A local average in the Ising ferromagnet in a field on the medial martini lattice

The infinite medial martini lattice has sites A to F in each cell (x,y). The bonds are A–B, A–C, A–E(1,−1), A–F(0,−1), B–C, B–D, B–E, C–D, C–F, D–E, D–F, E–F(−1,0) and their translates, where a bare letter means cell 0. Each site has a spin + or −, and δᵢⱼ is 1 for equal spins and 0 otherwise, while uᵢ is 1 for + and 0 for −. The Boltzmann weight has a factor (5/3)^δᵢⱼ for each bond and (4/3)^uᵢ for each site. Up to a shift of the energy's zero, that is H = −ΣJσᵢσⱼ − hΣσᵢ with βJ = 0.255 and βh = 0.144. Bound ⟨uᵢ⟩ on site F, averaged over the lattice's symmetries, in any periodic Gibbs state.

Bounds are rounded outwards (lower ones down, upper ones up), and the gaps between them come from the printed numbers.

Averaging over lattice symmetries keeps a state Gibbs. In a Gibbs state any finite set of free sites has Boltzmann probabilities given its boundary (the Dobrushin–Lanford–Ruelle equations), but the boundary's distribution is unknown. So any quantity's average lies between its least and greatest conditional mean, and terms that average to zero by symmetry may be added to it first. The tables give these conditional means, with one boundary state for each distinct row of means, and in each ⟨X⟩ is the wanted average.

Let site 0 = A be free, with the boundary 1 = B, 2 = C, 3 = E(1,−1), 4 = F(0,−1). Take X = u₀ and Y = (u₃ + u₄)/2. By symmetry ⟨X⟩ = ⟨Y⟩.
boundary | odds +:− | X | Y | X + (4/7)(X − Y) | X + (1/3)(X − Y)
++++ | 2500:243 | 0.9114 | 1 | 0.861 | 0.882
+++− | 100:27 | 100/127 | 1/2 | 0.952 | 673/762
++−− | 4:3 | 4/7 | 0 | 0.898 | 0.762
+−++ | 100:27 | 100/127 | 1 | 0.666 | 0.717
+−+− | 4:3 | 4/7 | 1/2 | 0.612 | 0.595
+−−− | 12:25 | 12/37 | 0 | 0.510 | 0.432
−−++ | 4:3 | 4/7 | 1 | 0.327 | 0.429
−−+− | 12:25 | 12/37 | 1/2 | 58/259 | 0.266
−−−− | 108:625 | 108/733 | 0 | 0.232 | 0.196
X + (4/7)(X − Y) is least at −−+−, so ⟨X⟩ ≥ 58/259. X + (1/3)(X − Y) is greatest at +++−, so ⟨X⟩ ≤ 673/762.

Let sites 0 = A and 1 = B be free, with the boundary 2 = C, 3 = E(1,−1), 4 = F(0,−1), 5 = D, 6 = E. Take X = u₀, Y = δ₀₁, V = δ₀₂ and W = (u₃ + u₄ + u₆)/3. By symmetry ⟨Y⟩ = ⟨V⟩ and ⟨X⟩ = ⟨W⟩.
boundary | odds ++:+−:−+:−− | X | Y | V | W | X − (5/6)(Y − V) + (3/10)(X − W) | X + (2/5)(Y − V) + (1/6)(X − W)
+++++ | 250000:24300:24300:6561 | 0.899 | 0.841 | 0.899 | 1 | 0.917 | 0.859
++++− | 10000:2700:972:729 | 0.8819 | 0.7450 | 0.8819 | 2/3 | 1.061 | 0.86301
+++−+ | 10000:2700:972:729 | 0.8819 | 0.7450 | 0.8819 | 1 | 0.961 | 0.807
+++−− | 10000:7500:972:2025 | 0.854 | 0.587 | 0.854 | 2/3 | 1.133 | 0.778
++−++ | 10000:972:2700:729 | 0.762 | 0.745 | 0.762 | 2/3 | 0.805 | 0.771
++−+− | 400:108:108:81 | 508/697 | 481/697 | 508/697 | 1/3 | 0.880 | 0.779
++−−+ | 400:108:108:81 | 508/697 | 481/697 | 508/697 | 2/3 | 0.780 | 0.724
++−−− | 400:300:108:225 | 0.6776 | 0.6050 | 0.6776 | 1/3 | 0.841 | 0.706
+−−++ | 10000:972:7500:2025 | 0.5353 | 0.5867 | 0.5353 | 1/3 | 0.553 | 0.590
+−−+− | 400:108:300:225 | 0.492 | 0.605 | 0.492 | 0 | 0.545 | 0.619
+−−−+ | 400:108:300:225 | 0.4918 | 0.6050 | 0.4918 | 1/3 | 0.445 | 0.563
+−−−− | 16:12:12:25 | 28/65 | 41/65 | 28/65 | 0 | 0.393 | 0.583
−++++ | 400:108:108:81 | 508/697 | 481/697 | 189/697 | 1 | 0.298 | 0.851
−+++− | 400:300:108:225 | 0.67764 | 0.60503 | 0.32236 | 2/3 | 0.445 | 0.793
−++−+ | 400:300:108:225 | 0.6776 | 0.6050 | 0.3224 | 1 | 0.345 | 0.737
−++−− | 1200:2500:324:1875 | 0.627 | 0.521 | 0.373 | 2/3 | 0.492 | 0.680
−+−++ | 400:108:300:225 | 0.4918 | 0.6050 | 0.5082 | 2/3 | 0.359 | 0.501
−+−+− | 16:12:12:25 | 28/65 | 41/65 | 37/65 | 1/3 | 0.409 | 0.472
−+−−+ | 16:12:12:25 | 28/65 | 41/65 | 37/65 | 2/3 | 0.309 | 0.416
−+−−− | 144:300:108:625 | 0.3772 | 0.6534 | 0.6228 | 1/3 | 0.365 | 0.397
−−−++ | 1200:324:2500:1875 | 0.25835 | 0.52127 | 0.74165 | 1/3 | 0.420 | 0.158
−−−+− | 144:108:300:625 | 0.2141 | 0.6534 | 0.7859 | 0 | 0.389 | 0.197
−−−−+ | 144:108:300:625 | 0.214 | 0.653 | 0.786 | 1/3 | 0.289 | 0.141
−−−−− | 1296:2700:2700:15625 | 3996/22321 | 16921/22321 | 18325/22321 | 0 | 144/505 | 0.184
X − (5/6)(Y − V) + (3/10)(X − W) is least at −−−−−, so ⟨X⟩ ≥ 144/505. X + (2/5)(Y − V) + (1/6)(X − W) is greatest at ++++−, so ⟨X⟩ ≤ 0.8631.

Let sites 0 = A, 1 = B and 2 = C be free, with the boundary 3 = E(1,−1), 4 = F(0,−1), 5 = D, 6 = E, 7 = F. Take X = u₀, Y = (u₃ + u₄)/2 and V = (u₆ + u₇)/2. By symmetry ⟨X⟩ = ⟨Y⟩ and ⟨Y⟩ = ⟨V⟩.
boundary | X | Y | V | X + (11/8)(X − Y) + (2/7)(Y − V) | X + (3/5)(X − Y) + (1/11)(Y − V)
+++++ | 0.8782 | 1 | 1 | 0.711 | 0.805
++++− | 0.8516 | 1 | 1/2 | 0.790 | 0.808
+++−− | 0.8153 | 1 | 0 | 0.847 | 0.795
++−++ | 0.81525 | 1 | 1 | 0.5612 | 0.704
++−+− | 0.7647 | 1 | 1/2 | 0.584 | 0.669
++−−− | 0.7082 | 1 | 0 | 0.593 | 0.624
+−+++ | 0.721797 | 1/2 | 1 | 0.884 | 0.80942
+−++− | 0.674 | 1/2 | 1/2 | 0.913 | 0.778
+−+−− | 0.6137 | 1/2 | 0 | 0.913 | 0.727
+−−++ | 0.6137 | 1/2 | 1 | 0.627 | 0.636
+−−+− | 0.5392 | 1/2 | 1/2 | 0.593 | 0.563
+−−−− | 0.46627 | 1/2 | 0 | 0.563 | 0.491
−−+++ | 0.483 | 0 | 1 | 0.861 | 0.682
−−++− | 0.4264 | 0 | 1/2 | 0.870 | 0.637
−−+−− | 0.3638 | 0 | 0 | 0.864 | 0.582
−−−++ | 0.3638 | 0 | 1 | 0.578 | 0.491
−−−+− | 0.2964 | 0 | 1/2 | 0.5611 | 0.429
−−−−− | 0.2393 | 0 | 0 | 0.568 | 0.383
X + (11/8)(X − Y) + (2/7)(Y − V) is least at −−−+−, so ⟨X⟩ ≥ 0.5611. X + (3/5)(X − Y) + (1/11)(Y − V) is greatest at +−+++, so ⟨X⟩ ≤ 0.8095.

Using every such identity gives a linear program for the boundary states' probabilities. Each row below adds one set of free sites, which replaces any that it contains. Gaps are relative to |⟨uᵢ⟩ − 1/2|, the distance from random states, which is 0.239 at the last row's midpoint.
region added | unknowns | ⟨uᵢ⟩ ≥ | ⟨uᵢ⟩ ≤ | gap | time
each single site | 20 | 0.649 | 0.793 | 60% | 0.03 s
B, C | 22 | 0.664 | 0.783 | 50% | 0.02 s
E(1,−1), A | 32 | 0.690 | 0.765 | 31% | 0.02 s
A, B | 64 | 0.704 | 0.758 | 23% | 0.05 s
B, C, D | 56 | 0.704 | 0.758 | 23% | 0.04 s
A, B, C | 44 | 0.708 | 0.757 | 21% | 0.03 s
A, B, C, D | 30 | 0.708 | 0.757 | 21% | 0.02 s
A, B, C, D, E | 40 | 0.725 | 0.749 | 10% | 0.03 s
A, B, C, D, E, F | 36 | 0.725 | 0.747 | 9.2% | 0.02 s
B(0,−1), C(0,−1), D(0,−1), F(0,−1), A, B, C | 80 | 0.7341 | 0.7433 | 3.8% | 0.09 s

In row 10, the range is [0.3184, 0.8541] from one region and its own symmetries alone, [0.7207, 0.7472] with identities between single sites and [0.7341, 0.7433] with those between pairs. The largest shifts, in total variation, that each neighbour alone can cause in a site's distribution sum to as much as 4×64/259 ≈ 0.988, so Dobrushin's criterion proves the Gibbs state unique. With the weight (5/3)^(δᵢⱼ) changed to w^(δᵢⱼ), row 10 gives [0.6052, 0.6053] at w = 6/5, [0.6352, 0.6355] at w = 4/3, [0.9096, 0.9552] at w = 5/2 and [0.0310, 0.9959] at w = 4.